Closed-walk bounds for the Γ-matrix Kitaev model on the doubled diamond lattice, K = (3, 1)

Spins 3/2, each with five anticommuting Hermitian matrices Γ that square to 1, sit on the infinite doubled diamond lattice (two copies, or layers, joined site by site). Its 3D cell has four sites (A1 to A4), and A4(1,0,0) is A4 shifted by (1,0,0) cells. Each cell's ten bonds form two symmetry classes:
class 1, K₁ = 3: A1–A4, A1–A4(1,0,0), A1–A4(0,1,0), A1–A4(0,0,−1), A2–A3, A2–A3(1,0,0), A2–A3(0,1,0), A2–A3(0,0,−1) (in a layer, making separate nets)
class 2, K₂ = 1: A1–A2, A3–A4 (rungs, making dimers)
A site uses a different Γ for each of its bonds in H = Σ K ΓᵢΓⱼ. Bound the ground-state energy per site, e, without assuming a flux sector.

Bounds are rounded outwards (lower ones down, upper ones up), and any percentage after “over” down. Gaps come from the printed bounds.

Kitaev's mapping turns H into free Majorana fermions with conserved bond signs uᵢⱼ = −uⱼᵢ = ±1. For the best signs, e = −⟨|ε|⟩/2, averaged over the eigenvalues ε of Mᵢⱼ = iKuᵢⱼ. Row sums show |ε| ≤ 13. The moments μₙ = ⟨εⁿ⟩ count closed walks, and odd loops cancel against their reverses. Let w₁, w₂, w₃ be the mean product of iu around these loops, from −1 (π flux) to 1:
w₁: A1–A2–A3–A4, four squares a cell
w₂: A1–A4(1,0,0)–A1(1,0,0)–A4(1,1,0)–A1(0,1,0)–A4(0,1,0), eight hexagons a cell
w₃: A1–A4–A3–A2–A3(1,0,0)–A4(1,0,0), twelve hexagons a cell
With ΣK² = 37 at A1,
  μ₂ = 37
  μ₄ = 2413 + 72w₁
  μ₆ = 186949 + 13824w₁ + 17496w₂ + 2916w₃
  μ₈ = 15799141 + 1997568w₁ + 3919104w₂ + 719280w₃ + 769824v
where −1 ≤ v ≤ 1 averages the 168 further loops a cell that 8 steps can trace.

Cauchy–Schwarz gives e ≥ −√μ₂/2 ≥ −3.0414. An even polynomial that touches t = |ε| from above at 4 and 10 uses more:
  377600 + 35376t² − 272t⁴ + t⁶ − 219520t = (t − 4)²(t − 10)²(236 + 28t + t²) ≥ 0.
Averaging gives 219520⟨|ε|⟩ ≤ 1217125 − 5760w₁ + 17496w₂ + 2916w₃, which is at most 1243297, at w₁ = −1, w₂ = 1 and w₃ = 1. So e ≥ −1243297/439040 > −2.8319.

For a trial sector, take u = 1 along each bond as listed, but −1 on A1–A4(0,0,−1) and A2–A3(0,0,−1), repeated in every cell. Then w₁ = −1, w₂ = 1 and w₃ = 1, and this sector has μ₄ = 2341 and μ₆ = 193537. Hölder's inequality gives e ≤ −√(μ₂³/μ₄)/2 ≤ −2.3257, and polynomials under |ε| of degree 8 and 32 give −2.6089 and −2.7565. An uncertified band sum is −2.7631.

Any even polynomial above |ε| on [0, 13] bounds e from below once every loop is given its worst flux. A linear program picks one of each degree, and Sturm's theorem checks it. The last two columns describe the uncertified optimum, and like the gap they use the loop relations.
degree | loop types | e ≥ | with loop relations | relative gap to −2.7565 | touches at t | w₁, w₂, w₃
2 | 0 | −3.0414 | −3.0414 | 10% | 6.1 | –
4 | 1 | −2.9216 | −2.9216 | 6.0% | 5.4, 13.0 | −1
6 | 3 | −2.8271 | −2.8271 | 2.6% | 4.4, 9.5 | −1, 1, 1
8 | 9 | −2.8220 | −2.8088 | 1.9% | 4.0, 8.8, 13.0 | −1, 1, 1
10 | 36 | −2.8220 | −2.7869 | 1.1% | 3.4, 7.3, 10.8 | −1, 1, 1
The 632 loop relations at degree 10 are among the linear inequalities that follow when two loops' signs fix that of a third.

The best lower bound is the table's entry for degree 10 with loop relations, from a separate polynomial that isn't printed. So −2.7869 ≤ e ≤ −2.7565. At degree 10 with the loop relations, w₁ ≥ 0.77 would force e ≥ −2.7563, so over 11% of those squares have π flux; and w₂ ≤ 0.22 would force e ≥ −2.7559, so over 61% of those hexagons have zero flux. The 0.0304 between the bounds is too wide for this energy argument to fix the sign of w₁ or w₃.